Stretching zero-point energy of 3,3,3-trifluoropropyne

Consider the 6 bonds of 3,3,3-trifluoropropyne (SMILES C#CC(F)(F)F), leaving out all other motion: 1, 2 and 3 are C–F (1.340 Å, a = 2.11 Å⁻¹); 4 is C–C (1.470 Å, a = 1.78 Å⁻¹); 5 is C–C (1.207 Å, a = 1.88 Å⁻¹); 6 is C–H (1.075 Å, a = 1.87 Å⁻¹). With Δrᵢ a bond's extension and aᵢ its Morse parameter, let xᵢ = aᵢΔrᵢ ∈ ℝ, pᵢ = −i∂/∂xᵢ and yᵢ = 1 − exp(−xᵢ). Wilson's kinetic matrix and B3LYP/def2-SVP force constants, rounded and without couplings under 0.4%, give symmetric matrices g and f. In cm⁻¹, H = p·gp + y·fy, with

p·gp = 10.2(p₁² + p₂² + p₃²) + 8.9p₄² + 9.93p₅² + 63.4p₆² − 3.8(p₁p₂ + p₁p₃ + p₁p₄ + p₂p₃ + p₂p₄ + p₃p₄) − 9.4p₄p₅ − 9.9p₅p₆,
y·fy = 36000(y₁² + y₂² + y₃²) + 44000y₄² + 125000y₅² + 46000y₆² + 9400(y₁y₂ + y₁y₃ + y₂y₃) + 7800(y₁y₄ + y₂y₄ + y₃y₄) − 1500y₅y₆.

Bound its lowest eigenvalue E. All claims are about this model, not about experiment.

Bounds, including any figure marked "at least", are rounded outwards (lower ones down, upper ones up); within lower bounds, ε and d·η/2 are rounded up. The percentages below come from the printed numbers.

Uncoupled, each bond would be a Morse oscillator with energy √(gᵢᵢfᵢᵢ) − gᵢᵢ/4, in all 3·603.420 + 623.555 + 1111.631 + 1691.897 = 5237.343. Since |2gᵢⱼpᵢpⱼ| ≤ ε(gᵢᵢpᵢ² + gⱼⱼpⱼ²) for ε = |gᵢⱼ|/√(gᵢᵢgⱼⱼ), and likewise for f, paying for the cross terms leaves the shares (0.426, 0.426, 0.426, −0.1, 0.302, 0.802) of the gᵢᵢ and (0.64, 0.64, 0.64, 0.706, 0.99, 0.99) of the fᵢᵢ. With a share that is negative, this way of separating the bonds gives no useful bound.

Completing a square with any vector field F(x) gives p·gp ≥ div F − F·g⁻¹F. Take F = N(y − η) for a matrix N with diagonal d, so that div F = Σdᵢ(1 − yᵢ), and put η = f⁻¹d/2. What remains is a quadratic form, and

E ≥ tr N − d·η/2 whenever f − Nᵀg⁻¹N ⪰ 0.

For N = diag(412.7, 412.7, 412.7, 235, 586.8, 1517.1) that matrix has the pivots 14700, 14200, 13600, 31500, 44700, 4.47, and E ≥ 3577 − 16.17. The choice N = √(gf) makes the matrix vanish. Its trace is half the sum of the harmonic frequencies 788.4, 1191.0, 1230.8, 1230.8, 2264.0, 3470.6, which before their rounding is at least 5087.85. It has d = (579.80, 579.80, 579.80, 560.40, 1085.27, 1702.79) and η = (0.00597, 0.00597, 0.00597, 0.00478, 0.00445, 0.0186), whose unrounded values give d·η/2 ≤ 24.78.

From above, take the product of exp(−bᵢ(1 − mᵢ)xᵢ + bᵢyᵢ), with b = (59.41, 59.41, 59.41, 70.31, 112.2, 26.94) and means ⟨y⟩ = m = (0.0062, 0.0062, 0.0062, 0.00546, 0.00457, 0.0186). Its energy is 2607.15 (kinetic) + 2606.86 (variances) + 25.74 (m·fm). Ritz's method multiplies it by polynomials in y. Each distance below is to the best opposite bound, 5063.07 or 5063.72, relative to the anharmonic correction 24.78.

method | bound | distance | time
N diagonal | ≥ 3560.83 | 6060% | 30 ms
N on bonds that meet (22 entries) | ≥ 5024.9 | 157% | 30 ms
N full (36 entries) | ≥ 5063.07 | 2.6% | 20 ms
degree 0 (1 function) | ≤ 5239.8 | 713% | 40 ms
degree 2 (28 functions) | ≤ 5087.5 | 99% | 40 ms
degree 4 (210 functions) | ≤ 5067.5 | 18% | 70 ms
degree 6 (924 functions) | ≤ 5064.3 | 5.0% | 70 ms
degree 8 (3003 functions) | ≤ 5063.72 | 2.6% | 200 ms

So 5063.07 ≤ E ≤ 5063.72 for 3,3,3-trifluoropropyne, and the uncoupled value is too high by at least 170.

Forcing some entries of N to zero, and maximizing its trace again, shows what the 5 kinds of pair with the largest |NᵢⱼNⱼᵢ| are worth; the loss is the fall in the lower bound. Couplings are relative to the geometric mean of the diagonal, and the correlation of the y's is the Ritz state's.

pairs | bonds | in g | in f | correlation | loss
(4,5) | C–C, C–C | −0.500 | 0 | −0.267 | 420
(5,6) | C–C, C–H | −0.197 | −0.010 | −0.095 | 260
(1,4) (2,4) (3,4) | C–F, C–C | −0.199 | 0.098 | −0.153 | 180
(1,2) (1,3) (2,3) | C–F, C–F | −0.186 | 0.131 | −0.153 | 180
(1,5) (2,5) (3,5) | C–F, C–C | 0 | 0 | −0.008 | 28

For other masses, recalculate the full N, and the Ritz value at degree 8 with b and m adapted to the new g. A deuteron on bond 6 makes g₆₆ = 34.18 and 4606.42 ≤ E ≤ 4607.11.

Gaps and ratios use the printed bounds unless stated. Intermediate decimals and uncertified values are each rounded from full precision. The final lower bound is that of the full N, kept to eight decimals.